Certified bond orders and charges of 3-aminoacrolein in the Pariser–Parr–Pople model

The molecule is C₃H₅NO, with the SMILES NC=CC=O. Its five heavy atoms, numbered in that order, have one π orbital each, and the four bonds are 1–2–3–4–5. The Hamiltonian is H = −t Σ hᵢⱼ + Σ εᵢnᵢ + U Σ nᵢ↑nᵢ↓ + Σ Vᵢⱼ(nᵢ − zᵢ)(nⱼ − zⱼ), where hᵢⱼ = Σσ (c†ᵢσ cⱼσ + h.c.) hops along a bond. Here t = 2.4 eV and U = 11.13 eV. The site energy εᵢ is −10 eV on nitrogen 1, −4 eV on oxygen 5, and 0 elsewhere. The core charge zᵢ is 2 on atom 1, and 1 elsewhere. The geometry is idealized as flat, with bonds of 1.4 Å and 120° angles; 1–2–3–4 and 2–3–4–5 are trans. The last sum has each pair of atoms once. At r Å apart, Vᵢⱼ is the Mataga–Nishimoto form U/(1 + Ur/14.4) rounded to 0.01 eV, which at the shortest distances gives 5.35 eV at 1.40 Å, 3.87 eV at 2.425 Å and 2.88 eV at 3.70 Å.

Consider the lowest state of this finite lattice model with six π electrons and total spin S = Sᶻ = 0, or the equal mixture if there are several. We bound its expectation values of 11 local operators X, such as h₄₅, n₁, n₄↑n₄↓ and S₂·S₃. A bond's order is ⟨hᵢⱼ⟩/2.

Bounds are rounded outwards (lower ones down, upper ones up). Ratios and percentages come from the printed numbers.

The Hückel levels are −10.576, −5.396, −2.582, 0.851 and 3.703 eV, so six free electrons close a shell below a gap of 3.433 eV. Atom by atom, the frontier orbitals are (0.16, −0.50, −0.70, −0.25, 0.43) at −2.582 eV and (0.15, −0.67, 0.09, 0.64, −0.32) at 0.851 eV. A numerical eigenvector of spin 0 over 100 determinants shows that the lowest singlet has ⟨H⟩ ≤ −20.7922 eV, against −19.8548 eV for the best determinant found, a correlation energy of 0.9374 eV. So that singlet's ⟨X⟩ lies between the least and greatest values over all moments that obey its ceiling on ⟨H⟩, make ⟨A†B⟩ a positive semidefinite matrix, and have ⟨A†Z⟩ = 0 for Z = Σnᵢ − 6 and the total Sᶻ and S⁺. They are also invariant under spin rotations. A and B run over 1, cᵢσ, nᵢ, nᵢ↑nᵢ↓, cᵢ↑cᵢ↓ and the spins Sᵢ and the families below, together with adjoints, spin-rotated images and i ↔ j.

level | added | moments | ⟨H⟩ ≥ | room under the ceiling | room/correlation energy | seconds for all X
1 | nᵢ↓cᵢ↑ on the 5 atoms | 110 | −21.7041 | 0.9119 | 97% | 0.7
2 | c†c and cc on all 10 pairs (the D, Q and G conditions); Sᶻᵢcⱼ↑ + S⁻ᵢcⱼ↓ on the 4 bonds | 305 | −20.8383 | 0.0461 | 4.9% | 3.8
3 | nᵢcⱼ↑ on the 4 bonds; c†ⱼ↓cᵢ↑cᵢ↓ on the 4 bonds; Sᶻᵢcₖ↑ + S⁻ᵢcₖ↓ on the 3 pairs i, k two bonds apart; the spin-½ parts of c†cc, one factor per atom, on the 3 connected triples | 770 | −20.7933 | 0.0011 | 0.12% | 22
4 | stationarity conditions, ⟨[H, A†B]⟩ = 0, true of any eigenstate, for A and B of the form cᵢ↑ or nᵢ↓cᵢ↑ | 798 | −20.7933 | 0.0011 | 0.12% | 24

Each end of each interval on ⟨X⟩ has its own verified certificate.

X | free electrons | level 1 | level 2 | level 3 | level 4 | trial state
h₁₂ | 0.567 | [0.25, 1.53] | [0.71, 1.03] | [0.8389, 0.8857] | [0.8534, 0.8712] | 0.8621
h₂₃ | 1.529 | [0.51, 1.84] | [1.32, 1.59] | [1.4543, 1.4933] | [1.4606, 1.4871] | 1.4743
h₃₄ | 1.197 | [0.21, 1.65] | [0.70, 1.05] | [0.8414, 0.8948] | [0.8539, 0.8819] | 0.8677
h₄₅ | 1.179 | [0.78, 1.89] | [1.42, 1.66] | [1.5423, 1.5778] | [1.5498, 1.5703] | 1.5608
h₄₅ − h₁₂ | 0.612 | [−0.44, 1.40] | [0.46, 0.89] | [0.6660, 0.7296] | [0.6848, 0.7111] | 0.6987
n₁ | 1.941 | [1.34, 1.99] | [1.720, 1.869] | [1.7964, 1.8185] | [1.8025, 1.8124] | 1.8079
n₄ | 0.594 | [0.43, 1.27] | [0.703, 0.882] | [0.7714, 0.7985] | [0.7797, 0.7902] | 0.7848
n₁↑n₁↓ | 0.942 | [0.35, 0.99] | [0.725, 0.870] | [0.7997, 0.8212] | [0.8051, 0.8158] | 0.8109
n₄↑n₄↓ | 0.088 | [0.00, 0.38] | [0.054, 0.126] | [0.0816, 0.0928] | [0.0840, 0.0903] | 0.0871
S₁·S₂ | −0.030 | [−0.50, 0.50] | [−0.114, −0.036] | [−0.0724, −0.0608] | [−0.0706, −0.0625] | −0.0663
S₂·S₃ | −0.219 | [−0.69, 0.69] | [−0.430, −0.305] | [−0.3816, −0.3625] | [−0.3793, −0.3650] | −0.3722

Level 2 proves that bond 4–5 has a higher order than 1–2, that the interaction lowers ⟨S₂·S₃⟩ and that atom 4 has a positive π charge. Subtracting level 4's intervals of h₄₅ and h₁₂ would give [0.6786, 0.7169], 1.46 times as wide as bounding the difference itself. Stationarity narrows the intervals by 25% for S₂·S₃ up to 62% for h₁₂.

A worse trial state raises the ceiling. At level 3 the interval for h₁₂ then grows like this:

ceiling raised by | room | interval | width/√room
0 | 0.0011 | [0.8389, 0.8857] | 1.4
0.001 | 0.0021 | [0.8296, 0.8949] | 1.4
0.003 | 0.0041 | [0.8163, 0.9079] | 1.4
0.02 | 0.0211 | [0.7564, 0.9650] | 1.4

From the first row to the third, the width goes as the room to the power 0.51, near the ½ expected if the least energy at fixed ⟨X⟩ is quadratic in ⟨X⟩.